Seven particles with a power-law potential in two dimensions: the lowest level of each permutation symmetry

Seven particles of equal mass move in the two-dimensional continuum at zero total momentum, with H = Σpᵢ²/2m + Σv(rᵢⱼ) over 21 pairs and v(r) = −1/√r. Units are ħ = m = 1. Functions of their positions are sorted by Young diagrams, from the symmetric [7] to the antisymmetric [1,1,1,1,1,1,1]. Bound the bottom E of the spectrum for each diagram. Which orderings follow?

Bounds and ranges are rounded outwards (lower ends down, upper ends up). Gaps come from the printed numbers.

Pairs. At zero total momentum H is the sum over pairs of ap² + v with a = 2/7 (Hall–Post), so an even pair is above that operator's lowest even level, and an odd pair above its lowest odd one (0 if there is none). These are at least −0.9803 and −0.5206. On average, even pairs outnumber odd ones by the diagram's content, Σ(column − row).
Stars. H is also half the sum, over each choice of a central particle, of the others moving independently around it in ap² + v with a = 1/6 (Lévy-Leblond). They must fill its levels as if each column of the diagram were one kind of fermion. Let Fₙ be the sum of the lowest n states; labels such as 1p count the levels within a partial wave. A column of length n then contributes [(7 − n)Fₙ + nFₙ₋₁]/2. The lowest states are at or above −1.1733 (1s), −0.6230 (1p ×2), −0.5530 (2s) and −0.4523 (1d ×2).
diagram | content | even, odd pairs | pairs: E ≥
[7] | 21 | 21, 0 | −20.59
[6,1] | 14 | 17.5, 3.5 | −18.98
[5,2] | 9 | 15, 6 | −17.83
[5,1,1] | 7 | 14, 7 | −17.37
[4,3] | 6 | 13.5, 7.5 | −17.14
[4,2,1] | 3 | 12, 9 | −16.45
[4,1,1,1] | 0 | 10.5, 10.5 | −15.76
[3,3,1] | 1 | 11, 10 | −15.99
[3,2,2] | −1 | 10, 11 | −15.53
[3,2,1,1] | −3 | 9, 12 | −15.07
[3,1,1,1,1] | −7 | 7, 14 | −14.16
[2,2,2,1] | −6 | 7.5, 13.5 | −14.39
[2,2,1,1,1] | −9 | 6, 15 | −13.70
[2,1,1,1,1,1] | −14 | 3.5, 17.5 | −12.55
[1,1,1,1,1,1,1] | −21 | 0, 21 | −10.94
Stars beat pairs for none of these; for [1,1,1,1,1,1,1] they give 3.5 F₆ ≥ −13.57.

Upper bounds come from one determinant for each column, a product that has exactly that symmetry because the columns fill nested sets of oscillator orbitals, the lowest being exp(−r²/2s), filled in the order x, y, xx, xy, …. With Q quanta, their internal kinetic energy is (Q + 6)/2s, and their potential energy is a sum of Talmi integrals Iₖ, the means of v in the densities r²ᵏ exp(−r²/2s). As v is concave in r², any tangent α + λr² lies above it, and that solvable problem bounds E from the same side (envelope theory). The gap to the best lower bound is relative to the size of the lower bound.
diagram | Q | ⟨V⟩ | s | E ≤ | envelope: E ≤ | gap
[7] | 0 | 21I₀ | 0.456 | −19.75 | −15.06 | 4.1%
[6,1] | 1 | (35/2)I₀ + (7/2)I₁ | 0.592 | −17.72 | −13.59 | 6.6%
[5,2] | 2 | (59/4)I₀ + (11/2)I₁ + (3/4)I₂ | 0.745 | −16.11 | −12.43 | 9.6%
[5,1,1] | 2 | 14I₀ + 7I₁ | 0.751 | −15.98 | −12.43 | 8.0%
[4,3] | 3 | (51/4)I₀ + 6I₁ + (9/4)I₂ | 0.911 | −14.81 | −11.49 | 14%
[4,2,1] | 3 | (23/2)I₀ + (17/2)I₁ + I₂ | 0.924 | −14.60 | −11.49 | 11%
[4,1,1,1] | 4 | (81/8)I₀ + 10I₁ − (11/8)I₂ + (9/4)I₃ | 1.1 | −13.64 | −10.71 | 13%
[3,3,1] | 4 | (39/4)I₀ + (17/2)I₁ + (11/4)I₂ | 1.11 | −13.49 | −10.71 | 16%
[3,2,2] | 4 | 9I₀ + 10I₁ + 2I₂ | 1.12 | −13.37 | −10.71 | 14%
[3,2,1,1] | 5 | (131/16)I₀ + (181/16)I₁ − (27/16)I₂ + (51/16)I₃ | 1.31 | −12.63 | −10.05 | 16%
[3,1,1,1,1] | 6 | (25/4)I₀ + (107/8)I₁ − (7/2)I₂ + (39/8)I₃ | 1.53 | −11.75 | −9.48 | 17%
[2,2,2,1] | 6 | 6I₀ + (99/8)I₁ − (3/4)I₂ + (27/8)I₃ | 1.54 | −11.66 | −9.48 | 19%
[2,2,1,1,1] | 7 | (79/16)I₀ + (221/16)I₁ − (63/16)I₂ + (99/16)I₃ | 1.77 | −11.01 | −8.99 | 20%
[2,1,1,1,1,1] | 8 | 3I₀ + 17I₁ − 8I₂ + 9I₃ | 2.04 | −10.29 | −8.56 | 18%
[1,1,1,1,1,1,1] | 11 | (173/8)I₁ − (39/2)I₂ + (207/8)I₃ − (53/4)I₄ + (25/4)I₅ | 2.9 | −8.80 | −7.52 | 20%

What follows. The bounds order 64 of the 105 pairs of diagrams, through chains of these steps: [7] is below [6,1] and [5,2]; [6,1] is below [5,1,1], [4,3], [4,2,1] and [3,3,1]; [5,2] is below [4,1,1,1], [3,3,1], [3,2,2], [3,2,1,1], [3,1,1,1,1], [2,2,2,1] and [2,2,1,1,1]; [5,1,1] is below [4,1,1,1], [3,2,2], [3,2,1,1], [3,1,1,1,1], [2,2,2,1] and [2,2,1,1,1]; [4,3] and [4,2,1] are below [3,1,1,1,1], [2,2,2,1], [2,2,1,1,1] and [2,1,1,1,1,1]; [4,1,1,1], [3,3,1], [3,2,2] and [3,2,1,1] are below [2,1,1,1,1,1] and [1,1,1,1,1,1,1]; and more. The step from [7] to [6,1] costs between 0.7 and 2.9.